Classical Heisenberg spins on the two-layer bcc(110) film, with J₁, J₁′ and J₂′

The infinite two-layer bcc(110) film consists of the integer points (x, y, z) with z = 0 or 1 and x + y + z even, with metric R² = x² + 2y² + 2z². Each site has a classical unit vector S in three dimensions, and H = Σ J Sᵢ·Sⱼ, counting each pair once, with couplings labelled by symmetry class.

class | R² | example | pairs per site
1 | 3 | (0,0,0) to (1,1,0), Δz = 0 | 2
1′ | 3 | (0,0,0) to (1,0,1), Δz = ±1 | 1
2′ | 4 | (0,0,0) to (2,0,0), Δz = 0 | 1

Bound the ground-state energy per site, E₀, for (J₁, J₁′, J₂′) = (−5, 3, 2), (5, 2, 5), (−5, 4, 4) and (20, 21, 19).

Decimal bounds are rounded outwards (lower ones down, upper ones up). Gaps come from the printed bounds.

The Luttinger–Tisza method relaxes |S| = 1 on every site to ⟨|S|²⟩ = 1 on average. The energy is then a quadratic form in Fourier modes, so E₀ ≥ min λ(k), where λ is the lowest eigenvalue of Λ = ½ Σ J e^(ik·r), summed over the separations r from one sublattice to another. Here k·r = ux + vy, and the sublattices are those of (0,0,0) and (1,0,1). The nonzero upper entries are
Λ₁₁ = Λ₂₂ = 2J₁ cos u cos v + J₂′ cos 2u
Λ₁₂ = J₁′ cos u

Symmetric points of the zone, with some exact eigenvalues, are:
k₁ = (0°, 0°): 2J₁ − J₁′ + J₂′, 2J₁ + J₁′ + J₂′
k₂ = (90°, 90°): −J₂′ (×2)
k₃ = (0°, 180°): J₂′ − 2J₁ − J₁′, J₁′ + J₂′ − 2J₁

For (−5, 3, 2), in terms of each class's mean C = ⟨Sᵢ·Sⱼ⟩, the energy per site is E = −10C₁ + 3C₁′ + 2C₂′ ≥ −15. A squared sum of the spins a, b, c, … of a cluster is never negative, and averaging it over the cluster's symmetry images constrains these means. Brackets give the classes of its pairs. Elaborate squares can do better than simple ones, but are listed only where they match the best bound from λ.
On the triangle a (0,0,0), b (2,0,0), c (1,1,0) [ac, bc in class 1; ab in 2′], ⟨|a + b − 2c|²⟩ = 6 − 8C₁ + 2C₂′, so L₁ = 3 − 4C₁ + C₂′ ≥ 0. So E + 11 = 2L₁ + 2(1 − C₁) + 3(1 + C₁′) ≥ 0.
In floating point, λ = −11, −2, 9 at the symmetric points. The least found is −11, at k₁.
Collinear spins at azimuth k·r + φ on the site at r (one φ for each sublattice), with k = (0°, 0°), φ = (0°, 180°), all at polar angle 90° (as whenever none is given), have C = (1, −1, 1) and E = −11. So E₀ = −11. Relative to the size of the upper bound, the gaps were 36% (bonds) and 0 (squares). The lower bound used only ⟨|S|²⟩ = 1, so it holds for every mode. The uniform mode has eigenvalue −5, so at magnetization M, E ≥ −11 + 6M², and a field h ≥ 12, which adds −hM, saturates the spins.

For (5, 2, 5), E = 10C₁ + 2C₁′ + 5C₂′ ≥ −17.
On the sites of L₁, ⟨|a + b + 2c|²⟩ = 6 + 8C₁ + 2C₂′, so L₂ = 3 + 4C₁ + C₂′ ≥ 0.
On the triangle a (0,0,0), b (2,0,0), c (1,0,1) [ac, bc in 1′; ab in 2′], ⟨|a + b + 2c|²⟩ = 6 + 8C₁′ + 2C₂′, so L₃ = 3 + 4C₁′ + C₂′ ≥ 0.
On the sites of L₁, L₄ = ⟨|a + b + c|²⟩ = 3 + 4C₁ + 2C₂′ ≥ 0. So E + 9 = (1/2)L₂ + (1/2)L₃ + 2L₄ ≥ 0.
Here λ = 13, −5, −7 at the symmetric points. The least found is −43/5, at k = (126.9°, 0°). A grid of N steps along each reciprocal period misses at most B(2π/N)²/8, where B sums bounds on Λ's second derivatives in those phases. With B = 21, the grids N = 8, 64, 8192 (refined only where needed, in interval arithmetic) have the least λ = −8.4853, −8.5926, −43/5, and so prove E₀ ≥ −10.2, −8.618, −8.6001.
Coplanar spins with k = (126.9°, 0°), φ = (0°, 0°) have C = (−0.60042, −0.60042, −0.27899) and E ≤ −8.5999. So −8.6001 ≤ E₀ ≤ −8.5999. The gaps were 98% (bonds), 4.7% (squares) and 0.0023% (Luttinger–Tisza, all from the grid and rounding).

For (−5, 4, 4), E = −10C₁ + 4C₁′ + 4C₂′ ≥ −18.
On the sites of L₁, L₅ = ⟨|a + b − c|²⟩ = 3 − 4C₁ + 2C₂′ ≥ 0. So E + 21/2 = 2L₁ + L₃ + (1/2)L₅ ≥ 0.
Here λ = −10, −4, 10 at the symmetric points. The least found is −81/8, at k = (29°, 0°). With B = 20, the grids N = 8, 64, 8192 have the least λ = −10, −10.1246, −81/8, and so prove E₀ ≥ −11.6, −10.149, −10.1251.
Coplanar spins with k = (29°, 0°), φ = (0°, 180°) have C = (0.8746197, −0.8746197, 0.5299193) and E ≤ −10.1249. So −10.1251 ≤ E₀ ≤ −10.1249. The gaps were 78% (bonds), 3.7% (squares) and 0.0020% (Luttinger–Tisza, all from the grid and rounding).

For (20, 21, 19), E = 40C₁ + 21C₁′ + 19C₂′ ≥ −80. Better, E + 183/4 = (25/4)L₂ + (21/4)L₃ + (15/4)L₄ ≥ 0.
Here λ = 38, −19, −42 at the symmetric points. The least found is −43.4803, at k = (36.6°, 180°). With B = 177/2, the grids N = 8, 64, 8192 have the least λ = −43.1335, −43.4487, −43.48026, and so prove E₀ ≥ −50.0, −43.556, −43.4803.
Coplanar spins with k = (36.6°, 180°), φ = (0°, 180°) have C = (−0.802817, −0.802817, 0.289032) and E ≤ −43.4802. So −43.4803 ≤ E₀ ≤ −43.4802. The gaps were 84% (bonds), 5.2% (squares) and 0.00023% (Luttinger–Tisza, all from the grid and rounding).